Choosing moments to bound the energy of a C₂₀H₁₆ hydrocarbon with three hexagons in the Hubbard model

The molecule is C₂₀H₁₆, with the SMILES C=Cc1cc(C=Cc2ccccc2)c2ccccc2c1. Its 20 carbons, numbered in that order, have one π orbital each, and the 22 bonds are 1–2–…–13, 14–15–…–20, 3–20, 5–14, 8–13 and 14–19. The Hamiltonian is H = −Σ tᵢⱼhᵢⱼ + U Σ nᵢ↑nᵢ↓, where hᵢⱼ = Σσ (c†ᵢσ cⱼσ + h.c.) hops along a bond. The hopping tᵢⱼ is 1.1 on 1–2 and 6–7, 0.9 on 2–3, 5–6 and 7–8, and 1 on the other bonds, with U = 1.5.

E₀ is the lowest energy of this finite lattice model with 20 π electrons. Which of 11 families of constraints raise a lower bound on it most?

Bounds are rounded outwards (lower ones down, upper ones up). Unless stated otherwise, gaps and percentages come from the printed numbers.

The Hückel levels are ±2.389, ±2.118, ±1.806, ±1.641, ±1.282, ±1.214, ±1, ±0.891, ±0.760 and ±0.459, so 20 free electrons close a shell below a gap of 0.918, at a total of −27.12. With the interaction, the best determinant found gives E₀ ≤ −19.621, and a matrix-product state of bond dimension 200 gives E₀ ≤ −20.386. Their difference, 0.765, serves as the correlation energy.

A ground state makes the matrix ⟨A†B⟩ positive semidefinite for A, B in any list of operators, and has ⟨A†(Σnᵢ − 20)⟩ = 0, so the least ⟨H⟩ under these conditions is a lower bound. The first list has 1, cᵢσ, nᵢ, nᵢ↑nᵢ↓, cᵢ↑cᵢ↓, the spins Sᵢ and their adjoints. Averaging over spin rotations, particle–hole conjugation and the symmetry (9↔13, 10↔12) leaves 724 unknown moments, and the bound is −27.122, which up to rounding is no better than dropping the interaction. No state has the optimal moments found. They make atom 2 empty, single and double with probabilities p₀ = 0.000, p₁ = 1.000 and p₂ = 0.000, for which Cauchy–Schwarz limits √(⟨h₁₂⟩² + ⟨h₂₃⟩²) to √(8p₁)(√p₀ + √p₂) = 0.00, yet they have √(1.863² + 0.717²) = 2.00.

At atom 3 the equations of motion are
  [c₃↑, H] = −0.9c₂↑ − c₄↑ − c₂₀↑ + 1.5n₃↓c₃↑,
  [n₃↓c₃↑, H] = 1.5n₃↓c₃↑ − 0.9(n₃↓c₂↑ − S⁻₃c₂↓ + c†₂↓c₃↑c₃↓) − (n₃↓c₄↑ − S⁻₃c₄↓ + c†₄↓c₃↑c₃↓) − (n₃↓c₂₀↑ − S⁻₃c₂₀↓ + c†₂₀↓c₃↑c₃↓).
They suggest some of these 11 candidates, each taken together with adjoints, spin-rotated images and i ↔ j:
- Hubbard operators: nᵢ↓cᵢ↑ on the 20 atoms
- bond hops: c†ᵢσ cⱼσ′ on the 22 bonds
- bond pairs: cᵢσ cⱼσ′ on the 22 bonds
- spin-dressed electrons: Sᶻᵢcⱼ↑ + S⁻ᵢcⱼ↓ on the 22 bonds
- charge-dressed electrons: nᵢcⱼ↑ on the 22 bonds
- spin twists: Sᵢ×Sⱼ on the 22 bonds
- spin-dressed Hubbard operators: Sᶻᵢ(nⱼ↓ − ½)cⱼ↑ + S⁻ᵢ(nⱼ↑ − ½)cⱼ↓ on the 22 bonds
- distant spin dressings: Sᶻᵢcₖ↑ + S⁻ᵢcₖ↓ on the 29 pairs i, k two bonds apart
- distant pair dressings: c†ₖ↓cᵢ↑cᵢ↓ on the 29 pairs i, k two bonds apart
- two-site density matrices: ρ ⪰ 0 on the 22 bonds
- three-site density matrices: ρ ⪰ 0 on the 29 connected triples

Each round tries every candidate left. The table gives the share of the remaining gap that it closes, and the best is kept. A row ends when its family is kept, and too large means over 3500 moments. We stop after four rounds. Figures for sets whose bounds aren't printed use unrounded values.

candidate | round 1 | round 2 | round 3 | round 4
Hubbard operators | 93%
bond hops | 81% | 0% | 4% | too large
bond pairs | 42% | 0% | 0% | too large
spin-dressed electrons | 0% | 53%
charge-dressed electrons | 57% | 23% | 7% | too large
spin twists | 0% | 0% | 1% | too large
spin-dressed Hubbard operators | 0% | 22% | 19%
distant spin dressings | 0% | 26% | too large | too large
distant pair dressings | 0% | 6% | too large | too large
two-site density matrices | 32% | 0% | 0% | 4%
three-site density matrices | 67% | 12% | 8% | too large

round | added | moments | largest block | seconds for the kept set | E₀ ≥ | gap/correlation energy
1 | Hubbard operators | 952 | 36 | 0.7 | −20.858 | 62%
2 | spin-dressed electrons | 1899 | 74 | 3.6 | −20.610 | 29%
3 | spin-dressed Hubbard operators | 3424 | 112 | 17 | −20.567 | 24%
4 | two-site density matrices | 3424 | 112 | 22 | −20.560 | 23%

The spin-dressed electrons work together with the Hubbard operators: they raise the bound by under 0.001 in round 1, but by 0.248 in round 2. Once the Hubbard operators are in, the gain from bond hops falls from 5.423 to under 0.001. Leaving one family out of the final set multiplies its gap by 9.4 (Hubbard operators), 2.1 (spin-dressed electrons), 1.29 (spin-dressed Hubbard operators) and 1.04 (two-site density matrices).

Here are some uncertified moments of the optima found, beside the symmetry-averaged trial state's. Spin correlations are left out where the energy needn't fix them yet.

moment | round 1 | round 2 | round 4 | trial state
⟨n₁↑n₁↓⟩ | 0.156 | 0.166 | 0.171 | 0.173
⟨n₂↑n₂↓⟩ | 0.176 | 0.183 | 0.184 | 0.184
⟨n₃↑n₃↓⟩ | 0.181 | 0.196 | 0.199 | 0.207
⟨n₄↑n₄↓⟩ | 0.162 | 0.180 | 0.184 | 0.198
⟨n₅↑n₅↓⟩ | 0.175 | 0.193 | 0.196 | 0.206
⟨n₆↑n₆↓⟩ | 0.166 | 0.180 | 0.183 | 0.190
⟨n₇↑n₇↓⟩ | 0.162 | 0.177 | 0.181 | 0.190
⟨h₁₂⟩ | 1.740 | 1.763 | 1.771 | 1.789
⟨h₂₃⟩ | 0.746 | 0.712 | 0.701 | 0.655
⟨h₃₄⟩ | 1.133 | 1.134 | 1.138 | 1.127
⟨h₃,₂₀⟩ | 1.231 | 1.270 | 1.276 | 1.316
⟨h₄₅⟩ | 1.247 | 1.282 | 1.283 | 1.326
⟨h₅₆⟩ | 0.830 | 0.797 | 0.797 | 0.747
⟨h₅,₁₄⟩ | 0.971 | 0.985 | 0.987 | 0.985
⟨S₁·S₂⟩ | – | −0.434 | −0.431 | −0.437
⟨S₂·S₃⟩ | – | −0.098 | −0.072 | −0.051
⟨S₃·S₄⟩ | – | −0.189 | −0.192 | −0.162
⟨S₃·S₂₀⟩ | – | −0.238 | −0.238 | −0.226
⟨S₄·S₅⟩ | – | −0.240 | −0.242 | −0.230
⟨S₅·S₆⟩ | – | −0.112 | −0.110 | −0.071

With the multipliers checked in interval arithmetic, the families kept give −20.560 ≤ E₀ ≤ −20.386. For other values of U, here is the bracket with the first list and Hubbard operators. Adding the bond pairs, spin twists or two-site density matrices closes under 0.5% of it in each case.

U | 1 | 2 | 4 | 8 | 16
E₀ ≤ | −22.423 | −18.470 | −12.648 | −7.129 | −3.703
E₀ ≥ | −22.687 | −19.249 | −14.455 | −9.287 | −5.195